Γ₈⊗(e + t₂) Jahn–Teller model: fifth level of a sector

An electronic quartet is coupled to five degenerate vibrations aᵢ through Hermitian 4×4 matrices with ΓᵢΓₖ + ΓₖΓᵢ = 2δᵢₖ. Their number of quanta, N = Σaᵢ†aᵢ, has no cut-off, and in units of one quantum
H = N + ΣᵢΓᵢ(aᵢ + aᵢ†).
Enclose the fifth-lowest eigenvalue E among the states that H connects to a state with no quanta.

Bounds are rounded outwards (lower ones down, upper ones up). Gaps come from the printed numbers.

With A = ΣΓᵢaᵢ, anticommutation gives AA† + A†A = 2N + 5. So repeated A† generates a chain from N = 0, along which A†A takes the values 0, 5, 2, 7, 4, …. In this chain d(n) = ⟨n|H|n⟩ and β(n) = ⟨n−1|H|n⟩², counting sites from 0.
d(2j) = 2j, β(2j) = 2j.
d(2j+1) = 2j + 1, β(2j+1) = 2j+5.
Thus d = 0, 1, 2, 3, 4, 5, 6, 7, … and β = 0, 5, 2, 7, 4, 9, 6, 11, ….

For any weight q > 0, a link can lower the energy by at most qψ(n)² + (β/q)ψ(n−1)², by a completed square. So H ≥ diag R, with R(n) = d(n) − q(n) − β(n+1)/q(n+1) and q(0) = 0. For the tail, q(2j) = 0.32(2j) and q(2j+1) = 0.32(2j+5) give
R(2j) = 2j − 0.32(2j) − 3.125 = 1.36j − 3.125,
R(2j+1) = 2j + 1 − 0.32(2j+5) − 3.125 = 1.36j − 3.725.
Beyond site 14, R(n) ≥ R(15) = 5.795 ≥ x = 2.952, so there the pivots of H − x, eliminated inwards by p(n) = d(n) − x − β(n+1)/p(n+1), are at least q(n). From q(15) = 6.08, rounding down:
p(14): 11.048 − 19/6.08 → 7.923
p(13): 10.048 − 14/7.923 → 8.28
p(12): 9.048 − 17/8.28 → 6.994
p(11): 8.048 − 12/6.994 → 6.332
p(10): 7.048 − 15/6.332 → 4.679
p(9): 6.048 − 10/4.679 → 3.91
p(8): 5.048 − 13/3.91 → 1.723
p(7): 4.048 − 8/1.723 → −0.596
p(6): 3.048 + 11/0.596 → 21.504
p(5): 2.048 − 6/21.504 → 1.768
p(4): 1.048 − 9/1.768 → −4.043
p(3): 0.048 + 4/4.043 → 1.037
p(2): −0.952 − 7/1.037 → −7.703
p(1): −1.952 + 2/7.703 → −1.693
p(0): −2.952 + 5/1.693 → 0.001
With four negative pivots, Sylvester's law of inertia allows at most four levels below x, so E ≥ 2.952.

Cutting the chain after site 14 can only raise each level (Ritz). At x = 2.954, rounding up:
p(14): 11.046 → 11.046
p(13): 10.046 − 14/11.046 → 8.779
p(12): 9.046 − 17/8.779 → 7.11
p(11): 8.046 − 12/7.11 → 6.359
p(10): 7.046 − 15/6.359 → 4.688
p(9): 6.046 − 10/4.688 → 3.913
p(8): 5.046 − 13/3.913 → 1.724
p(7): 4.046 − 8/1.724 → −0.594
p(6): 3.046 + 11/0.594 → 21.565
p(5): 2.046 − 6/21.565 → 1.768
p(4): 1.046 − 9/1.768 → −4.044
p(3): 0.046 + 4/4.044 → 1.036
p(2): −0.954 − 7/1.036 → −7.71
p(1): −1.954 + 2/7.71 → −1.694
p(0): −2.954 + 5/1.694 → −0.002
Five are negative, so E < 2.954.

Likewise, with more digits and enough sites to converge, for levels 1 to 6:
level | uncoupled | lower | upper
1 | 0 | −2.1377 | −2.1376
2 | 1 | −0.7196 | −0.7195
3 | 2 | 0.7456 | 0.7457
4 | 3 | 2.1818 | 2.1819
5 | 4 | 2.9529 | 2.9530
6 | 5 | 3.9092 | 3.9093
Levels 4 and 5 stay at least 0.771 apart.

Levels 4 to 6 have the mean spacing D ≈ 0.864. Each row is a separate certificate, whose pivots keep more digits than the worked ones.
last site kept | lower (pivots) | upper (chain cut there) | gap/D | time
4 | −1.01 (tail) | 6.42 | 8.6 | 5 ms
6 | 0.35 (tail) | 4.60 | 4.9 | 3 ms
8 | 1.71 (tail) | 3.18 | 1.7 | 4 ms
11 | 2.931 | 2.965 | 0.039 | 9 ms
15 | 2.952875 | 2.952926 | 5.9e-5 | 4 ms
18 | 2.952907488 | 2.952907563 | 8.7e-8 | 5 ms
(tail): set by the least R further out.

The uncertified eigenvector's largest weights are 39.9% on site 1, 22.9% on site 0 and 8.8% on site 3, with ⟨N⟩ ≈ 2.71.